Moment hierarchy for the mixed-field Ising antiferromagnet on the bond-decorated trellis lattice, J = (1, 1, 1), g = 2.5, h = 1.5

Spins 1/2 with Pauli matrices X, Y, Z sit on the infinite trellis lattice with an extra site on every bond. Its 2D cell has seven sites (A1, A2, B1, B2, C1, C2, D), and B2(1,0) is B2 shifted by (1,0) cells. Each cell's ten bonds form three symmetry classes:
class 1, J₁ = 1: A1–B2, A1–B2(1,0), A2–B1, A2–B1(−1,0) (making chains)
class 2, J₂ = 1: A1–C1, A1–C2, A2–C1, A2–C2(−1,0) (making chains)
class 3, J₃ = 1: A1–D, A2–D(0,−1) (making three-site paths)
H = Σ J ZᵢZⱼ − h Σ Xᵢ − g Σ Zᵢ counts each bond once, with g = 2.5 and h = 1.5. Bound the ground-state energy per site, e.

Bounds and proved ranges are rounded outwards (lower ends down, upper ends up), and a tiny safety margin can shift even round values. Gaps and percentages come from the printed numbers.

Let z₁, z₂, z₃ be the means of ⟨ZZ⟩ over each class, x(A), x(B), x(C), x(D) those of ⟨X⟩ over each letter's sites and m(A), m(B), m(C), m(D) those of ⟨Z⟩ over each letter's sites. Then e = (4/7)z₁ + (4/7)z₂ + (2/7)z₃ − (3/7)x(A) − (3/7)x(B) − (3/7)x(C) − (3/14)x(D) − (5/7)m(A) − (5/7)m(B) − (5/7)m(C) − (5/14)m(D). Squares give a first bound. Products are symmetrized, so that anticommuting strings cancel, and a string outside H is bounded by ±1.
Call A1 site 0 and B2, B2(1,0), C1, C2, D sites 1 to 5, with T₁ = Z₀Z₁+Z₀Z₂, T₂ = Z₀Z₃+Z₀Z₄, T₃ = Z₀Z₅, T₄ = X₀ and T₅ = Z₀. For V = −1.45 − 0.26 T₁ − 0.26 T₂ − 0.27 T₃ + T₄ + 0.32 T₅,
  0 ≤ V² = 2.1025 + 0.754 T₁ + 0.754 T₂ + 0.783 T₃ − 2.9 T₄ − 0.928 T₅ + 0.0676 T₁² + 0.1352 T₁T₂ + 0.1404 T₁T₃ − 0.52 T₁T₄ − 0.1664 T₁T₅ + 0.0676 T₂² + 0.1404 T₂T₃ − 0.52 T₂T₄ − 0.1664 T₂T₅ + 0.0729 T₃² − 0.54 T₃T₄ − 0.1728 T₃T₅ + T₄² + 0.64 T₄T₅ + 0.1024 T₅².
On average T₁ = 2z₁, T₂ = 2z₂, T₃ = z₃, T₄ = x(A), T₅ = m(A), T₁² ≤ 4, T₁T₂ ≤ 4, T₁T₃ ≤ 2, T₁T₄ = 0, T₁T₅ = 2m(B), T₂² ≤ 4, T₂T₃ ≤ 2, T₂T₄ = 0, T₂T₅ = 2m(C), T₃² = 1, T₃T₄ = 0, T₃T₅ = m(D), T₄² = 1, T₄T₅ = 0 and T₅² = 1, so 1.508 z₁ + 1.508 z₂ + 0.783 z₃ − 2.9 x(A) − 0.928 m(A) − 0.3328 m(B) − 0.3328 m(C) − 0.1728 m(D) ≥ −4.921.
Call B1 site 0 and A2, A2(1,0) sites 1 to 2, with T₁ = Z₀Z₁+Z₀Z₂, T₂ = X₀ and T₃ = Z₀. For V = −1.51 − 0.26 T₁ + 0.64 T₂ + T₃,
  0 ≤ V² = 2.2801 + 0.7852 T₁ − 1.9328 T₂ − 3.02 T₃ + 0.0676 T₁² − 0.3328 T₁T₂ − 0.52 T₁T₃ + 0.4096 T₂² + 1.28 T₂T₃ + T₃².
On average T₁ = 2z₁, T₂ = x(B), T₃ = m(B), T₁² ≤ 4, T₁T₂ = 0, T₁T₃ = 2m(A), T₂² = 1, T₂T₃ = 0 and T₃² = 1, so 1.5704 z₁ − 1.9328 x(B) − 1.04 m(A) − 3.02 m(B) ≥ −3.9601.
Call C1 site 0 and A1, A2 sites 1 to 2, with T₁ = Z₀Z₁+Z₀Z₂, T₂ = X₀ and T₃ = Z₀. For V = −1.51 − 0.26 T₁ + 0.64 T₂ + T₃,
  0 ≤ V² = 2.2801 + 0.7852 T₁ − 1.9328 T₂ − 3.02 T₃ + 0.0676 T₁² − 0.3328 T₁T₂ − 0.52 T₁T₃ + 0.4096 T₂² + 1.28 T₂T₃ + T₃².
On average T₁ = 2z₂, T₂ = x(C), T₃ = m(C), T₁² ≤ 4, T₁T₂ = 0, T₁T₃ = 2m(A), T₂² = 1, T₂T₃ = 0 and T₃² = 1, so 1.5704 z₂ − 1.9328 x(C) − 1.04 m(A) − 3.02 m(C) ≥ −3.9601.
Call D site 0 and A1, A2(0,1) sites 1 to 2, with T₁ = Z₀Z₁+Z₀Z₂, T₂ = X₀ and T₃ = Z₀. For V = −1.51 − 0.26 T₁ + 0.64 T₂ + T₃,
  0 ≤ V² = 2.2801 + 0.7852 T₁ − 1.9328 T₂ − 3.02 T₃ + 0.0676 T₁² − 0.3328 T₁T₂ − 0.52 T₁T₃ + 0.4096 T₂² + 1.28 T₂T₃ + T₃².
On average T₁ = 2z₃, T₂ = x(D), T₃ = m(D), T₁² ≤ 4, T₁T₂ = 0, T₁T₃ = 2m(A), T₂² = 1, T₂T₃ = 0 and T₃² = 1, so 1.5704 z₃ − 1.9328 x(D) − 1.04 m(A) − 3.02 m(D) ≥ −3.9601.
Multiplying by 0.1478, 0.2202, 0.2202 and 0.1098 and adding gives e ≥ −2.90618 + R, with the remainder R = 0.00275 z₁ + 0.00275 z₂ − 0.00245 z₃ + 0.00005 x(A) − 0.00297 x(B) − 0.00297 x(C) − 0.00207 x(D) − 0.00492 m(A) − 0.0001 m(B) − 0.0001 m(C) − 0.000008 m(D) (rounded away from zero). Since z₁ ≥ −1, z₂ ≥ −1, z₃ ≤ 1, x(A) ≥ −1, x(B) ≤ 1, x(C) ≤ 1, x(D) ≤ 1, m(A) ≤ 1, m(B) ≤ 1, m(C) ≤ 1 and m(D) ≤ 1, R ≥ −0.02114. So e ≥ −2.9274.

Any state bounds e from above. These repeat a unit along the given cell vectors, perhaps with commuting or disjoint gates on top, so that interval arithmetic can evaluate them on the infinite lattice.
optimized unit | repeated by | e ≤
seven unentangled spins | (1,0) (0,1) | −2.8048
seven spins with 10 commuting gates exp(−iθSᶻSᶻ), one a bond, in local axes | (1,0) (0,1) | −2.8099
two 14-site clusters | (2,0) (1,−2) | −2.8087
one 14-site cluster joined by two 4-site and two 3-site gates | (2,0) (1,−1) | −2.8101

The matrix ⟨P†Q⟩ over any list of operators is positive semidefinite in every state. A ground state averaged over symmetries keeps its energy, so entries can be equated under translations and 4 point operations, and many vanish or coincide by spin symmetries and time reversal. Optimizing over the remaining entries, or moments, is a semidefinite program, whose dual certificate is verified in interval arithmetic. Lists are centred on A1, B1, C1 and D, with 1 included, and reach is the sum of an operator's sites' distances from the centre, in bonds. For example, with A1, B2, C1, D as sites 0 to 3, the matrix's real part includes
P \ Q | Z₀ | Z₁ | Z₂ | Z₃ | iY₀
Z₀ | 1 | z₁ | z₂ | z₃ | x(A)
Z₁ | z₁ | 1 | ⟨Z₁Z₂⟩ | ⟨Z₁Z₃⟩ | 0
Z₂ | z₂ | ⟨Z₁Z₂⟩ | 1 | ⟨Z₂Z₃⟩ | 0
Z₃ | z₃ | ⟨Z₁Z₃⟩ | ⟨Z₂Z₃⟩ | 1 | 0
iY₀ | x(A) | 0 | 0 | 0 | 1

rung | operators added (how many at each centre) | moments | e ≥ | relative gap to −2.8101 | seconds
1 | X, Y, Z to reach 1 (18+9+9+9); H's own bond strings to reach 1 (5+2+2+2) | 85 | −2.8125 | 0.085% | <0.1
2 | X, Y, Z to reach 2 (33+33+33+33); H's own bond strings to reach 5 (30+18+18+18) | 553 | −2.8115 | 0.050% | 0.2
3 | other Pauli strings on bonds to reach 1 (40+16+16+16) | 1145 | −2.8102 | 0.0036% | 0.7
4 | X, Y, Z to reach 3 (84+54+51+57); H's own bond strings to reach 7 (44+45+40+50); other Pauli strings on bonds to reach 3 (80+80+80+80) | 4365 | −2.8102 | 0.0036% | 16

Starting from rung 3's −2.8102, each group of operators is either dropped or extended by one shell, and the extensions' gains were used to choose rung 4:
operators | e ≥ if dropped | next reach (how many) | moments | e ≥ if extended
X, Y, Z | −2.8117 | 3 (84+54+51+57) | 1992 | −2.8102
H's own bond strings | −2.8103 | 7 (44+45+40+50) | 1598 | −2.8102
other Pauli strings on bonds | −2.8115 | 3 (80+80+80+80) | 2957 | −2.8102

Rung 3 raises the −2.9274 worked out above to −2.8102, with a separate certificate that isn't printed. So −2.8102 ≤ e ≤ −2.8101. Diagonalizing 14 sites with periods (2,0) (1,−1) gives an uncertified −2.8102. Minimizing and maximizing a mean under rung 3 and e ≤ −2.8101 bounds it too.
symmetry-averaged mean | rung 4, uncertified | best trial state | proved range
z₁ | −0.765 | −0.766 | −0.775 to −0.755
z₂ | −0.765 | −0.766 | −0.775 to −0.755
z₃ | −0.765 | −0.765 | not run
x(A) | 0.582 | 0.581 | not run
x(B) | 0.351 | 0.351 | not run
x(C) | 0.351 | 0.351 | not run
x(D) | 0.351 | 0.351 | not run
m(A) | −0.809 | −0.809 | not run
m(B) | 0.935 | 0.935 | not run
m(C) | 0.935 | 0.935 | not run
m(D) | 0.935 | 0.935 | 0.928 to 0.941
ZZ on A1–A2 (2 steps) | 0.655 | not run | 0.639 to 0.672
ZZ on A1–A1(1,0) (2 steps) | 0.655 | not run | 0.639 to 0.673
ZZ on A1–B1 (3 steps) | −0.756 | not run | −0.768 to −0.744
ZZ on A1–C1(1,0) (3 steps) | −0.756 | not run | not run
ZZ on A1–A2(1,1) (4 steps) | 0.654 | not run | not run

At other values of h, rung 3 and a state with commuting gates, its repeating unit and angles chosen afresh for each row, give these bounds, beside some of the rung's uncertified means:
h | e ≥ | e ≤ | relative gap | x(A) | x(B) | x(C) | x(D) | ZZ on A1–A2
0 | −2.5001 | −2.4999 | 0.0080% | 0.00 | 0.00 | 0.00 | 0.00 | 1.00
0.5 | −2.5342 | −2.5341 | 0.0039% | 0.20 | 0.11 | 0.11 | 0.11 | 0.96
1 | −2.6372 | −2.6371 | 0.0038% | 0.40 | 0.23 | 0.23 | 0.23 | 0.84
2 | −3.0540 | −3.0529 | 0.036% | 0.75 | 0.48 | 0.48 | 0.48 | 0.43
2.5 | −3.3652 | −3.3633 | 0.056% | 0.87 | 0.61 | 0.61 | 0.61 | 0.22
3.5 | −4.1404 | −4.1385 | 0.046% | 0.97 | 0.80 | 0.80 | 0.80 | 0.04